A sum of squares for free fermions on a triangle with a tail

The c are fermion operators, and n = c†c. There are N particles. Enclose the lowest eigenvalue E₀ of
  (a) H = n₃ + (2c†₁c₂ − 3c†₁c₃ − 3c†₂c₃ − c†₃c₄ + h.c.); N = 2
  (b) H = −2n₄ − (c†₁c₂ + c†₁c₃ + c†₂c₃ + c†₃c₄ + h.c.); N = 2
  (c) H = −3n₃ − 3n₄ − (3c†₁c₂ − c†₁c₃ − c†₂c₃ + 3c†₃c₄ + h.c.); N = 2

Bounds are rounded outwards (lower ones down, upper ones up). Unless stated otherwise, percentages come from the rounded numbers as printed.

(a) The aim is to write the energy as a constant plus squares A†A, whose means cannot be negative. H is unchanged by complex conjugation and the site permutation (1 2). Average the ground state over the group that these generate, and write ≃ between operators that then have equal means. Then H ≃ n₃ + 4c†₁c₂ − 12c†₁c₃ − 2c†₃c₄. Take
  A₁ = 4c₁ + 4c₂ − 4c₃ + c₄
    A₁†A₁ = 16n₁ + 16n₂ + 16n₃ + n₄ + (16c†₁c₂ − 16c†₁c₃ + 4c†₁c₄ − 16c†₂c₃ + 4c†₂c₄ − 4c†₃c₄ + h.c.) ≃ 32n₁ + 16n₃ + n₄ + 32c†₁c₂ − 64c†₁c₃ + 16c†₁c₄ − 8c†₃c₄
  A₂ = 4c†₁ + 2c†₃ + c†₄
    A₂†A₂ = 21 − 16n₁ − 4n₃ − n₄ − (8c†₁c₃ + 4c†₁c₄ + 2c†₃c₄ + h.c.) ≃ 21 − 16n₁ − 4n₃ − n₄ − 16c†₁c₃ − 8c†₁c₄ − 4c†₃c₄
Let W = A₁†A₁ + 2A₂†A₂, and compare it with the energy term by term:
operator | coefficient in W | in 8H
c†₁c₂ | 32 | 32
c†₁c₃ | −64 + 2·(−16) = −96 | −96
c†₃c₄ | −8 + 2·(−4) = −16 | −16
n₃ | 16 + 2·(−4) = 8 | 8
n₁ | 32 + 2·(−16) = 0 | 0
c†₁c₄ | 16 + 2·(−8) = 0 | 0
n₄ | 1 + 2·(−1) = −1 | 0
1 | 2·21 = 42 | 0
So 8H ≃ W − 42 + n₄. As ⟨W⟩ ≥ 0 and products of n's have means in [0, 1] and the other terms in [−½, ½], E₀ ≥ −21/4 = −5.25.

For an upper bound, take the state (unnormalized; a ket lists its sites' occupations, and its own creation operators stand in the order of those sites):
  6|1100⟩ + 5|1010⟩ + 2|1001⟩ − 5|0110⟩ − 2|0101⟩ on sites 1, 2, 3 and 4, with ⟨c†₁c₂⟩ = −29/94, ⟨c†₁c₃⟩ = ⟨c†₂c₃⟩ = 15/47, ⟨c†₃c₄⟩ = 10/47, ⟨n₃⟩ = 25/47
This gives 4·(−29/94) − 12·(15/47) − 2·(10/47) = −258/47 from the hopping and 25/47 from the site terms. So ⟨H⟩ = −233/47 ≤ −4.9574.

Hence −5.25 ≤ E₀ ≤ −4.9574, a gap of 5.3% of the energy that the trial state gains by hopping (5.489). Numerically (uncertified) E₀ ≈ −4.9637, so the lower bound has 98% of the slack. Of the unrounded lower bound's slack in the ground state, in shares rounded to add up, the squares in turn hold 32%, 65%, and the leftover terms 3%.

(b) Average as before. Then H ≃ −2n₄ − 2c†₁c₂ − 4c†₁c₃ − 2c†₃c₄. Take
  A₁ = 4c₁ − c₂ − 3c₃ + c₄
    A₁†A₁ = 16n₁ + n₂ + 9n₃ + n₄ − (4c†₁c₂ + 12c†₁c₃ − 4c†₁c₄ − 3c†₂c₃ + c†₂c₄ + 3c†₃c₄ + h.c.) ≃ 17n₁ + 9n₃ + n₄ − 8c†₁c₂ − 18c†₁c₃ + 6c†₁c₄ − 6c†₃c₄
  A₂ = 4c†₁ + 5c†₂ + 7c†₃ + 11c†₄
    A₂†A₂ = 211 − 16n₁ − 25n₂ − 49n₃ − 121n₄ − (20c†₁c₂ + 28c†₁c₃ + 44c†₁c₄ + 35c†₂c₃ + 55c†₂c₄ + 77c†₃c₄ + h.c.) ≃ 211 − 41n₁ − 49n₃ − 121n₄ − 40c†₁c₂ − 126c†₁c₃ − 198c†₁c₄ − 154c†₃c₄
  (Σn − 2) ≃ −2 + 2n₁ + n₃ + n₄, whose mean is 0
Let W = 33A₁†A₁ + A₂†A₂ − 260(Σn − 2):
operator | in W | in 180H
c†₁c₂ | 33·(−8) − 40 = −304 | −360
c†₁c₃ | 33·(−18) − 126 = −720 | −720
c†₃c₄ | 33·(−6) − 154 = −352 | −360
n₄ | 33 − 121 − 260 = −348 | −360
n₁ | 33·17 − 41 − 260·2 = 0 | 0
c†₁c₄ | 33·6 − 198 = 0 | 0
n₃ | 33·9 − 49 − 260 = −12 | 0
1 | 211 − 260·(−2) = 731 | 0
So 180H ≃ W − 731 + 12n₃ − 12n₄ − 56c†₁c₂ − 8c†₃c₄. Thus E₀ ≥ (−731 − 12 − 28 − 4)/180 = −155/36 ≥ −4.3056.

For an upper bound, take the state:
  |1010⟩ + 3|1001⟩ + |0110⟩ + 3|0101⟩ + 3|0011⟩ on sites 1, 2, 3 and 4, with ⟨c†₁c₂⟩ = 10/29, ⟨c†₁c₃⟩ = ⟨c†₂c₃⟩ = 9/29, ⟨c†₃c₄⟩ = 6/29, ⟨n₄⟩ = 27/29
This gives −2·(10/29) − 4·(9/29) − 2·(6/29) = −68/29 from the hopping and −2·(27/29) = −54/29 from the site terms. So ⟨H⟩ = −122/29 ≤ −4.2068.

Hence −4.3056 ≤ E₀ ≤ −4.2068, a gap of 4.2% of the energy that the trial state gains by hopping (2.345). Numerically E₀ ≈ −4.2143, so the lower bound has 92% of the slack. The squares hold 6%, 4%, and the leftover terms 90%.

(c) Average as before. Then H ≃ −3n₃ − 3n₄ − 6c†₁c₂ + 4c†₁c₃ − 6c†₃c₄. Take
  A₁ = c₁ − c₂
    A₁†A₁ = n₁ + n₂ − (c†₁c₂ + h.c.) ≃ 2n₁ − 2c†₁c₂
  A₂ = 5c†₁ + 5c†₂ − 3c†₃
    A₂†A₂ = 59 − 25n₁ − 25n₂ − 9n₃ − (25c†₁c₂ − 15c†₁c₃ − 15c†₂c₃ + h.c.) ≃ 59 − 50n₁ − 9n₃ − 50c†₁c₂ + 60c†₁c₃
  A₃ = 9c†₃ + 10c†₄
    A₃†A₃ = 181 − 81n₃ − 100n₄ − (90c†₃c₄ + h.c.) ≃ 181 − 81n₃ − 100n₄ − 180c†₃c₄
  (Σn − 2) ≃ −2 + 2n₁ + n₃ + n₄, whose mean is 0
Let W = 40A₁†A₁ + 2A₂†A₂ + A₃†A₃ + 10(Σn − 2):
operator | in W | in 30H
c†₁c₂ | 40·(−2) + 2·(−50) = −180 | −180
c†₁c₃ | 2·60 = 120 | 120
c†₃c₄ | −180 | −180
n₃ | 2·(−9) − 81 + 10 = −89 | −90
n₄ | −100 + 10 = −90 | −90
n₁ | 40·2 + 2·(−50) + 10·2 = 0 | 0
1 | 2·59 + 181 + 10·(−2) = 279 | 0
So 30H ≃ W − 279 − n₃. Thus E₀ ≥ (−279 − 1)/30 = −28/3 ≥ −9.3334.

For an upper bound, take the state:
  3|1010⟩ + 3|1001⟩ + 3|0110⟩ + 3|0101⟩ − 2|0011⟩ on sites 1, 2, 3 and 4, with ⟨c†₁c₂⟩ = ⟨c†₃c₄⟩ = 9/20, ⟨c†₁c₃⟩ = ⟨c†₂c₃⟩ = −3/20, ⟨n₃⟩ = ⟨n₄⟩ = 11/20
This gives −12·(9/20) + 4·(−3/20) = −6 from the hopping and −6·(11/20) = −33/10 from the site terms. So ⟨H⟩ = −93/10 = −9.3.

Hence −9.3334 ≤ E₀ ≤ −9.3, a gap of 0.56% of the energy that the trial state gains by hopping (6). Numerically E₀ ≈ −9.3166, so the lower bound has 50% of the slack. The squares hold 0%, under 1%, under 1%, and the leftover terms over 99%.